Quantum free energy of two oscillators with a biquadratic coupling at T = 1/2

With ħ and Boltzmann's constant 1, H = (p_x² + p_y²)/2 + V on the whole plane, and V = x² + (9/2)y² + (1/4)x²y². Bound F = −T ln Z, where Z = tr e^(−H/T).

Bounds are rounded outwards (lower ones down, upper ones up), and the gaps between them come from the printed numbers.

Take a Gaussian state centred at 0 with covariances [5/12, 0; 0, 1/6] in position and [10/13, 0; 0, 20/13] in momentum. By Wick, ⟨x²y²⟩ = 5/72, ⟨x²⟩ = 5/12 and ⟨y²⟩ = 1/6, so ⟨H⟩ = 15/13 + 5/288 + 5/12 + 3/4 = 8753/3744. The covariances' product has eigenvalues (n + ½)² = 10/39, 25/78, and those Bose occupations give the entropy S = Σ[(n + 1)ln(n + 1) − n ln n] ≈ 0.2865. Any state has ⟨H⟩ − TS ≥ F (Gibbs–Bogoliubov), so F ≤ 2.1947.

Oscillator states |n,m⟩ of frequencies 3/2 and 3 have ⟨H⟩ = (1/18)nm + (13/9)n + (109/36)m + 20/9, whose lowest values are 2.222, 3.667, 5.111, 5.250, 6.556, 6.750. By Peierls's inequality their Boltzmann factors sum to at most Z, so all those with n, m ≤ 17 together give F ≤ 2.1925.

From below, V = x² + (9/2)y² + P with P = (1/4)(xy)² ≥ 0. Dropping P lowers every level, and leaves a harmonic well with floor 0 and ω² = 2, 9. The floor plus Σ T ln(2 sinh(ω/2T)), about 0.6766 + 1.4988, gives F ≥ 2.1754.

Golden–Thompson, tr e^(A+B) ≤ tr e^A e^B, puts F above its classical value: Z ≤ (T/2π) ∫e^(−V/T). The first factor is 0.07958, and interval arithmetic puts the integral at most 0.7356, so F ≥ 1.4190.

Jensen's inequality for paths about their centroid (Feynman–Hibbs) smears V with variance 1/(12T) = 1/6 into (1/4)x²y² + (25/24)x² + (109/24)y² + 133/144. The same formula then bounds Z from below, with an integral of at least 0.11312, so F ≤ 2.3552.

Now keep P, and let Π project on the harmonic well's states of few quanta. The levels of ΠHΠ bound F from above. Replacing P by the smaller PΠ(ΠPΠ)⁻¹ΠP (Bazley–Fox) bounds it from below, and changes only finitely many harmonic levels, so the rest sum exactly. Gaps are relative to the estimated mean energy above V's minimum, Δ ≈ 2.31.
quanta | states | F ≥ | F ≤ | gap/Δ | time
1 | 3 | 2.1914 | 2.1937 | 0.10% | <0.01 s
2 | 6 | 2.19161 | 2.19189 | 0.012% | <0.01 s
4 | 15 | 2.191632 | 2.191650 | 0.00078% | <0.01 s
6 | 28 | 2.1916333 | 2.1916337 | 1.7×10⁻⁵% | <0.01 s
8 | 45 | 2.1916333 | 2.1916334 | 4.3×10⁻⁶% | 0.01 s
With 15 states the first levels lie in [2.2215, 2.2216], [3.6641, 3.6645], [5.1060, 5.1066], [5.2495, 5.2498], [6.546, 6.553], [6.7475, 6.7483].

These are the bounds on F over a range of temperatures, with each simple method's parameters chosen anew.
T | harmonic: F ≥ | classical: F ≥ | 45 states | Gaussian: F ≤ | Peierls: F ≤ | Hibbs: F ≤
1 | 1.877 | 1.458 | [1.903, 1.904] | 1.908 | 1.905 | 1.931
1/2 | 2.175 | 1.419 | [2.191, 2.192] | 2.195 | 2.193 | 2.356
1/4 | 2.206 | 1.055 | [2.220, 2.221] | 2.223 | 2.222 | 2.929
1/8 | 2.207 | 0.700 | [2.221, 2.222] | 2.223 | 2.223 | 4.491